Freezing one spin at a time: a lower bound for a C₁₂H₁₂ non-Kekulé diradical with one pentagon in the Hubbard model

The molecule is C₁₂H₁₂, with the SMILES [CH2]C(=C)C=CC1=CC([CH2])=CC1=C. Its 12 carbons, numbered in that order, have one π orbital each, and the 12 bonds are 1–2–3, 4–5–6–7–8–9, 10–11–12, 2–4, 6–11 and 8–10. The Hamiltonian is H = −t Σ hᵢⱼ + U Σ nᵢ↑nᵢ↓, where hᵢⱼ = Σσ (c†ᵢσ cⱼσ + h.c.) hops along a bond. Here t = 1 and U = 2, so energies are in units of t.

We bound E₀, the lowest energy of this finite lattice model with 12 π electrons, from below using only 12×12 matrices.

Bounds are rounded outwards (lower ones down, upper ones up), unless marked “about”. Gaps and percentages come from the printed numbers.

The Hückel levels are −2.313, −1.855, −1.330, −1.076, −0.444, 0 (twice), 0.345, 0.908, 1.756, 1.900 and 2.109, so 12 free electrons leave an open shell, with two in the two orbitals at 0. Minimizing the one-body part and the interaction separately gives about −14.04. From above, the best determinant found, which breaks spin symmetry with |n↑ − n↓| up to 0.72, gives −8.712 and a Lanczos vector of spin 0 over 853,776 determinants gives E₀ ≤ −9.383, a correlation energy of 0.671.

Every multiplet has a state with six electrons of each spin. Write H = H↑ + H↓, where H↑ has the up spins' one-body terms and half of the interaction. The down electrons don't move in H↑ (a Falicov–Kimball model), so its minimum is found by freezing them on six atoms, raising those by 1, and filling the lowest six levels. H↓ has the same minimum. There are 924 patterns, in 672 symmetry classes, and all were bounded in interval arithmetic in 0.05 s. These are the lowest eight and the highest two. A bond is cut if just one of its ends holds a frozen electron.

frozen on | equivalent patterns | bonds cut | moving electrons there | energy ≥
{2, 5, 7, 9, 10, 12} | 1 | 11 | 1.55 | −5.0558
{1, 3, 4, 6, 8, 11} | 1 | 11 | 1.56 | −4.9996
{1, 3, 4, 6, 8, 12} | 1 | 11 | 1.56 | −4.9874
{2, 5, 6, 9, 10, 12} | 1 | 10 | 1.66 | −4.9823
{2, 4, 6, 9, 10, 12} | 1 | 10 | 1.66 | −4.9703
{1, 3, 5, 7, 9, 11} | 1 | 10 | 1.63 | −4.9349
{2, 4, 7, 9, 10, 12} | 1 | 9 | 1.72 | −4.9334
{2, 5, 7, 9, 11, 12} | 1 | 10 | 1.67 | −4.9282
{2, 5, 6, 7, 8, 11} | 1 | 8 | not unique | −4.3780
{2, 4, 5, 6, 8, 11} | 1 | 8 | not unique | −4.3710

With {2, 5, 7, 9, 10, 12} frozen, the filled levels are −1.965, −1.419, −1, −0.576, −0.095 and 0, and the next is 1.000. No pattern cuts more than its 11 bonds. Before rounding, the filled levels add up to the table's first energy, so E₀ ≥ 2×(−5.0558) = −10.1116. That closes 84% of the distance from −14.04 to the upper bound and leaves 109% of the correlation energy.

Nothing yet makes the frozen and the moving electrons share one density, as the two spins do at Sᶻ = 0 in any multiplet. Adding Σ wᵢ(nᵢ↑ − nᵢ↓) to H↑ and subtracting it from H↓ leaves H unchanged, and keeps the halves mirror images. A moving electron now pays wᵢ and a frozen one −wᵢ. The table gives mean densities per spin and atom for the pattern above, each rounded on its own, and tuned values of w, with w₁ = 0.

equivalent atoms | frozen | moving | trial state | w
1, 3 | 0 | 0.86 | 0.50 | 0
2 | 1 | 0.35 | 0.50 | 0
4 | 0 | 0.74 | 0.50 | 0
5 | 1 | 0.29 | 0.50 | −0.02
6 | 0 | 0.68 | 0.51 | 0.08
7 | 1 | 0.30 | 0.51 | 0.15
8 | 0 | 0.66 | 0.50 | 0
9 | 1 | 0.15 | 0.48 | −0.13
10 | 1 | 0.27 | 0.52 | 0.13
11 | 0 | 0.65 | 0.50 | −0.02
12 | 1 | 0.19 | 0.48 | −0.1

lowest patterns now | bonds cut | filled levels' sum ≥ | Σw over the pattern | energy ≥
{1, 3, 4, 6, 8, 11} | 11 | −4.9641 | 0.06 | −5.0241
{1, 3, 4, 7, 8, 11} | 10 | −4.8910 | 0.13 | −5.0210
{2, 5, 7, 9, 10, 11} | 11 | −4.9081 | 0.11 | −5.0181
{2, 4, 6, 7, 8, 10} | 7 | −4.6576 | 0.36 | −5.0176
{1, 3, 4, 6, 8, 10} | 10 | −4.8069 | 0.21 | −5.0169
{2, 5, 7, 9, 10, 12} | 11 | −4.9849 | 0.03 | −5.0149

So E₀ ≥ 2×(−5.0241) = −10.0482, and the gap shrinks by 9%, to 99% of the correlation energy. For other U and electron numbers N the same steps give:

U | N | a lowest pattern at w = 0 | bonds cut | E₀ ≥ | with tuned w | E₀ ≤ (determinant)
−4 | 12 | {1, 3, 4, 6, 8, 11} | 11 | −31.592 | −31.538 | −29.259
0.5 | 12 | {2, 5, 7, 9, 10, 12} | 11 | −12.878 | −12.851 | −12.643
4 | 12 | {2, 5, 7, 9, 10, 12} | 11 | −7.592 | −7.544 | −5.226
8 | 12 | {2, 5, 7, 9, 10, 12} | 11 | −4.802 | −4.792 | −2.717
16 | 12 | {2, 5, 7, 9, 10, 12} | 11 | −2.642 | −2.640 | −1.371
2 | 10 | {1, 3, 9, 10, 12} | 6 | −11.728 | −10.802 | −9.818
2 | 14 | {2, 5, 6, 7, 8, 9, 11} | 7 | −7.607 | −6.917 | −5.945